Closed-walk bounds for the Kitaev model on the hyperhoneycomb lattice, K = (2, 1)

Spins 1/2, with their three Pauli matrices Γ, sit on the infinite hyperhoneycomb lattice (the three-coordinated net (10,3)-b). Its 3D cell has four sites (A1 to A4), and A2(0,1,0) is A2 shifted by (0,1,0) cells. Each cell's six bonds form two symmetry classes:
class 1, K₁ = 2: A1–A4, A2–A3 (making dimers)
class 2, K₂ = 1: A1–A2, A1–A2(0,1,0), A3–A4(0,0,−1), A3–A4(1,0,−1) (making chains)
A site uses a different Γ for each of its bonds in H = Σ K ΓᵢΓⱼ. Bound the ground-state energy per site, e, without assuming a flux sector.

Bounds are rounded outwards (lower ones down, upper ones up). Gaps come from the printed bounds.

Kitaev's mapping turns H into free Majorana fermions with conserved bond signs uᵢⱼ = −uⱼᵢ = ±1. For the best signs, e = −⟨|ε|⟩/2, averaged over the eigenvalues ε of Mᵢⱼ = iKuᵢⱼ. Row sums show |ε| ≤ 4. The moments μₙ = ⟨εⁿ⟩ count closed walks, and odd loops cancel against their reverses. Let w₁, w₂, w₃, w₄, w₅ be the mean product of iu around these loops, from −1 (π flux) to 1:
w₁: A1–A2–A3–A4(1,0,−1)–A3(1,0,0)–A2(1,0,0)–A1(1,0,0)–A4(1,0,0)–A3(0,0,1)–A4, four decagons a cell
w₂: A1–A2–A3–A4(1,0,−1)–A3(1,0,0)–A2(1,0,0)–A1(1,0,0)–A2(1,1,0)–A3(1,1,0)–A4(1,1,−1)–A3(0,1,0)–A2(0,1,0), two dodecagons a cell
w₃: A1–A2–A3–A4(1,0,−1)–A1(1,0,−1)–A2(1,1,−1)–A1(1,1,−1)–A4(1,1,−1)–A3(1,1,0)–A2(1,1,0)–A1(1,0,0)–A4(1,0,0)–A3(0,0,1)–A4, four 14-site loops a cell
w₄: A1–A2–A3–A4(1,0,−1)–A3(1,0,0)–A4(2,0,−1)–A3(2,0,0)–A2(2,0,0)–A1(2,0,0)–A4(2,0,0)–A3(1,0,1)–A4(1,0,0)–A3(0,0,1)–A4, four 14-site loops a cell
w₅: A1–A2–A3–A4(1,0,−1)–A3(1,0,0)–A2(1,0,0)–A1(1,0,0)–A2(1,1,0)–A1(1,1,0)–A4(1,1,0)–A3(0,1,1)–A4(0,1,0)–A1(0,1,0)–A2(0,1,0), four 14-site loops a cell
With ΣK² = 6 at A1,
  μ₂ = 6
  μ₄ = 54
  μ₆ = 564
  μ₈ = 6342
  μ₁₀ = 74556 + 320w₁
  μ₁₂ = 903132 + 14592w₁ + 192w₂
  μ₁₄ = 11179944 + 413504w₁ + 10752w₂ + 1792w₃ + 448w₄ + 448w₅

Cauchy–Schwarz gives e ≥ −√μ₂/2 ≥ −1.2248. An even polynomial that touches t = |ε| from above at 3/2 and 7/2 uses more:
  53361 + 36892t² − 2192t⁴ + 64t⁶ − 84000t = (2t − 3)²(2t − 7)²(121 + 40t + 4t²) ≥ 0.
Averaging gives 84000⟨|ε|⟩ ≤ 192441 for any flux. So e ≥ −64147/56000 > −1.1455.

For a trial sector, take u = 1 along each bond as listed, but −1 on A1–A2, repeated in every cell. Then w₁ = 1, w₂ = 1, w₃ = 1, w₄ = 1 and w₅ = 1, and this sector has μ₄ = 54 and μ₆ = 564. Hölder's inequality gives e ≤ −√(μ₂³/μ₄)/2 ≤ −1.0000, and polynomials under |ε| of degree 8, 12, 16, 20 and 32 give −1.0846, −1.1117, −1.1198, −1.1233 and −1.1268. An uncertified band sum is −1.1283.

Any even polynomial above |ε| on [0, 4] bounds e from below once every loop is given its worst flux. A linear program picks one of each degree, and Sturm's theorem checks it. The last two columns describe the uncertified optimum, and like the gap they use the loop relations.
degree | loop types | e ≥ | with loop relations | relative gap to −1.1268 | touches at t | w₁, w₂, w₃, w₄
2 | 0 | −1.2248 | −1.2248 | 8.7% | 2.4 | –
4 | 0 | −1.1735 | −1.1735 | 4.1% | 2.0, 4.0 | –
6 | 0 | −1.1441 | −1.1441 | 1.5% | 1.5, 3.3 | –
8 | 0 | −1.1379 | −1.1379 | 0.99% | 1.4, 3.1, 4.0 | –
10 | 1 | −1.1342 | −1.1342 | 0.66% | 1.2, 2.8, 3.6 | 1
12 | 2 | −1.1328 | −1.1326 | 0.51% | 1.2, 2.5, 3.4, 4.0 | 1, 1
14 | 5 | −1.1314 | −1.1312 | 0.39% | 1.0, 2.1, 3.1, 3.8 | 1, 1, 1, 1
16 | 7 | −1.1309 | −1.1305 | 0.33% | 1.0, 1.9, 3.0, 3.6, 4.0 | 1, 1, 1, 1
18 | 18 | −1.1303 | −1.1299 | 0.28% | 0.9, 1.7, 2.8, 3.4, 3.8 | 1, 1, 1, 1
20 | 35 | −1.1301 | −1.1296 | 0.25% | 0.8, 1.6, 2.6, 3.2, 3.7, 4.0 | 1, 1, 1, 1
Two loops of type 1 merge into one of type 2, whose sign is their product. That relation requires 2w₁ − w₂ ≤ 1. Without the relations, the optimum at degree 12 has w₁ = 1 and w₂ = −1, which makes the left side 3.

The best lower bound is the table's entry for degree 20 with loop relations, from a separate polynomial that isn't printed. So −1.1296 ≤ e ≤ −1.1268. The 0.0028 between the bounds is too wide for this energy argument to fix the sign of w₁, w₂ or w₃. Only w₁, w₂ and w₃ were tested in this way.